A three-state model of the dipole moment μ_z of HAlCl⁺, bounded by hand

HAlCl⁺ is linear, in the order H–Al–Cl along z. It has Al–H = 1.55 Å and Al–Cl = 2.02 Å. Take the Coulomb Hamiltonian Ĥ of 8 electrons (22 more are frozen) in 8 orbitals: 8σ² 9σ² 3π⁴ of Hartree–Fock (RHF) in cc-pVDZ, and the 4 virtual combinations closest to the STO-3G space. A is the dipole moment μ_z, Σqz over all charges q, about the centre of nuclear charge (in D).

Keep only the RHF determinant Φ and the normalized parts 9σ² → 10σ² of ĤΦ and 9σ → 10σ of AΦ. In that order, rounding defines a finite model. With rows separated by semicolons, the energy above Φ's, in 0.01 Eh, is
H = [0, 7, 0; 7, 85, −1; 0, −1, 46],
and A = −5.301 + 0.1B, with
B = [0, 0, 54; 0, 0, 54; 54, 54, 0].
Enclose ⟨B⟩ in the lowest eigenvector ψ of H, whose eigenvalue is E₀. Bounds are rounded outwards.

The bounds on s² and 2sΔ, and the second proof's energy U, are rounded up before they are used. Widths and the percentage come from the printed numbers.

Without its first row and column, H has Gershgorin discs that start at 85 − 1 = 84 and 46 − 1 = 45. By interlacing, its second eigenvalue is at least β = 45. The discs of B give −108 ≤ B ≤ 108. A trial vector with mean energy U and variance σ² is within an angle of ψ whose sine s obeys s² ≤ σ²/(σ² + (β − U)²). If B has mean b and variance Δ² in it, splitting ψ along and across it gives b − 2sΔ − s²(b + 108) ≤ ⟨B⟩ ≤ b + 2sΔ + s²(108 − b).

Φ itself has U = b = 0, σ² = 7² = 49 and Δ² = 54² = 2916. So s² ≤ 49/(49 + 45²) ≈ 0.0237, 2sΔ ≤ 16.7, and ⟨B⟩ lies in [−20, 20].

First-order perturbation theory gives (1, −7/85, 0/46), and 20 times that rounds to v = (20, −2, 0). Then v·v = 404, Hv = (−14, −30, 2) and Bv = (0, 0, 972), so U = −220/404 ≈ −0.54455, σ² = 1100/404 − U² ≈ 2.4262, b = 0/404 ≈ 0.000 and Δ² = 944784/404 − b² ≈ 2339. So s² ≤ 2.4262/(2.4262 + 45.545²) ≈ 0.00117, 2sΔ ≤ 3.31, and ⟨B⟩ lies in [−3.5, 3.5].

Correcting each entry but the first by its residual over H_ii − U gives (20, −2 + 31.1/85.5, −2/46.5), and 5 times that rounds to v = (100, −8, 0). Then v·v = 10064, Hv = (−56, 20, 8) and Bv = (0, 0, 4968), so U = −5760/10064 ≈ −0.5723370, σ² = 3600/10064 − U² ≈ 0.030141, b = 0/10064 ≈ 0.000 and Δ² = 24681024/10064 − b² ≈ 2452. So s² ≤ 0.030141/(0.030141 + 45.572²) ≈ 1.46×10⁻⁵, 2sΔ ≤ 0.379, and ⟨B⟩ lies in [−0.39, 0.39].

Correcting each entry but the first by its residual over H_ii − U gives (100, −8 − 15.4/85.6, −8/46.6), and 5 times that rounds to v = (500, −41, −1). Then v·v = 251682, Hv = (−287, 16, −5) and Bv = (−54, −54, 24786), so U = −144151/251682 ≈ −0.572750534, σ² = 82650/251682 − U² ≈ 0.00034741, b = −49572/251682 ≈ −0.197 and Δ² = 614351628/251682 − b² ≈ 2441. So s² ≤ 0.00034741/(0.00034741 + 45.573²) ≈ 1.68×10⁻⁷, 2sΔ ≤ 0.0406, and ⟨B⟩ lies in [−0.238, −0.156].

A second proof needs no gap. If H + λB − L is positive, its mean in ψ gives λ⟨B⟩ ≥ L − E₀ ≥ L − U, with U = −0.57275 from the last v. Each L is just under the lowest eigenvalue of H + λB, found numerically, at the best of 12 round λ of each sign. For λ = 0.001 and L = −0.57299 that matrix is [0.57299, 7, 0.054; 7, 85.57299, −0.946; 0.054, −0.946, 46.57299]. Eliminating from the last row up, exactly but shown rounded, leaves [0.572927, 7.001097; 7.001097, 85.553775], and finally 0.572927 − 7.001097²/85.553775 ≈ 9×10⁻⁶. All pivots are positive, so ⟨B⟩ ≥ (−0.57299 + 0.57275)/0.001 = −0.24.

For λ = −0.001 and L = −0.57264 that matrix is [0.57264, 7, −0.054; 7, 85.57264, −1.054; −0.054, −1.054, 46.57264]. Eliminating from the last row up, exactly but shown rounded, leaves [0.572577, 6.998778; 6.998778, 85.548787], and finally 0.572577 − 6.998778²/85.548787 ≈ 5×10⁻⁶. All pivots are positive, so ⟨B⟩ ≤ (−0.57264 + 0.57275)/(−0.001) = −0.11.

The first proof's best interval is 1.6 times narrower than the second's. Together they put ⟨B⟩ in [−0.238, −0.156], and this model's ⟨A⟩ in [−5.3248, −5.3166] D. Diagonalization (uncertified) gives E₀ = −0.57276, a second eigenvalue of 46.0 against β = 45, and ⟨B⟩ = −0.173, of whose size the width is 47%. With all ¹A₁ states of these orbitals, ⟨A⟩ would be −4.83; the bounds cover neither the truncation nor the rounding.